A two-dimensional donor in a magnetic field, with a flux line: moment bounds

In effective atomic units H = ½(p + A)² − 1/r in the continuum plane, with A_φ = 0.25r + 0.25/r and no spin. Enclose E, the lowest level that goes as e^(imφ) with m = 0 and vanishes at the origin.

Bounds are rounded outwards (lower ones down, upper ones up). Gaps and percentages come from the printed numbers.

The radial potential is 0.03125/r² − 1/r + 0.0625 + 0.03125r². Without the charge, the lowest radial function is g = r^(1/4) exp(−0.125r²), at 0.375. Write E = 0.375 − b. Then b > 0, and dropping the r² term gives b ≤ 173/144.

The true radial function ψ is positive, so μⱼ = ∫rʲgψ dr are moments of a positive measure. Testing the equation against rʲg gives (b + 0.25j)μⱼ₊₁ = μⱼ + ½j(j + 1/2)μⱼ₋₁. From μ₀ = 1,
  μ₁ = 1/b
  μ₂ = (μ₁ + (3/4)μ₀)/(b + 0.25) = (4 + 3b)/[b(1 + 4b)]
  μ₃ = (μ₂ + (5/2)μ₁)/(b + 0.5) = (13 + 26b)/[b(1 + 4b)(1 + 2b)]
  μ₄ = (μ₃ + (21/4)μ₂)/(b + 0.75) = (136 + 335b + 126b²)/[b(1 + 4b)(1 + 2b)(3 + 4b)]
  μ₅ = (μ₄ + 9μ₃)/(b + 1) = (487 + 1505b + 1062b²)/[b(1 + 4b)(1 + 2b)(3 + 4b)(1 + b)]
  μ₆ = (μ₅ + (55/4)μ₄)/(b + 1.25) = (9428 + 31925b + 29603b² + 6930b³)/[b(1 + 4b)(1 + 2b)(3 + 4b)(1 + b)(5 + 4b)]

So every Hankel determinant of the moments is positive. Each is cleared of positive factors here, and solved within the interval left so far.
  μ₀μ₂ − μ₁²: −1 + 3b² > 0, so b ≥ 0.57735.
  μ₁μ₃ − μ₂²: −3 + 28b − 9b² > 0, which gains nothing at this precision.
  3×3, from μ₀ to μ₄: −4 + 24b − 134b² − 37b³ + 162b⁴ > 0, so b ≥ 0.95829.
  3×3, from μ₁ to μ₅: −55 − 336b + 4888b² + 1775b³ − 3834b⁴ > 0, which gains nothing at this precision.
  4×4, from μ₀ to μ₆: −763 + 3924b + 23083b² + 71606b³ − 94851b⁴ − 348918b⁵ − 87315b⁶ + 229452b⁷ + 115668b⁸ > 0, so b ≥ 1.1269.

Exact root isolation continues this, with abs(b) taken at the last upper bound:
last moment | degree in b | b ≥ | b ≤ | gap/abs(b) | seconds
μ₂ | 2 | 0.57 | 1.21 | 0.55 | <0.001
μ₃ | 2 | 0.57 | 1.21 | 0.55 | 0.001
μ₄ | 4 | 0.95 | 1.21 | 0.22 | 0.001
μ₅ | 4 | 0.95 | 1.21 | 0.22 | 0.002
μ₆ | 8 | 1.126 | 1.202 | 0.065 | 0.005
μ₇ | 10 | 1.126 | 1.187 | 0.052 | 0.004
μ₈ | 15 | 1.160 | 1.187 | 0.023 | 0.008
μ₉ | 17 | 1.1604 | 1.1677 | 0.0063 | 0.01
μ₁₀ | 24 | 1.1648 | 1.1677 | 0.0025 | 0.02
μ₁₁ | 27 | 1.16489 | 1.16569 | 6.9e-4 | 0.03
μ₁₂ | 35 | 1.16540 | 1.16569 | 2.5e-4 | 0.06
μ₁₃ | 38 | 1.165405 | 1.165485 | 6.9e-5 | 0.1
μ₁₄ | 48 | 1.165457 | 1.165485 | 2.4e-5 | 0.2
So −0.790485 ≤ E ≤ −0.790457. First-order theory gives b ≈ √0.25·Γ(3/4)/Γ(5/4) ≈ 0.6760, which understates the binding by 42%.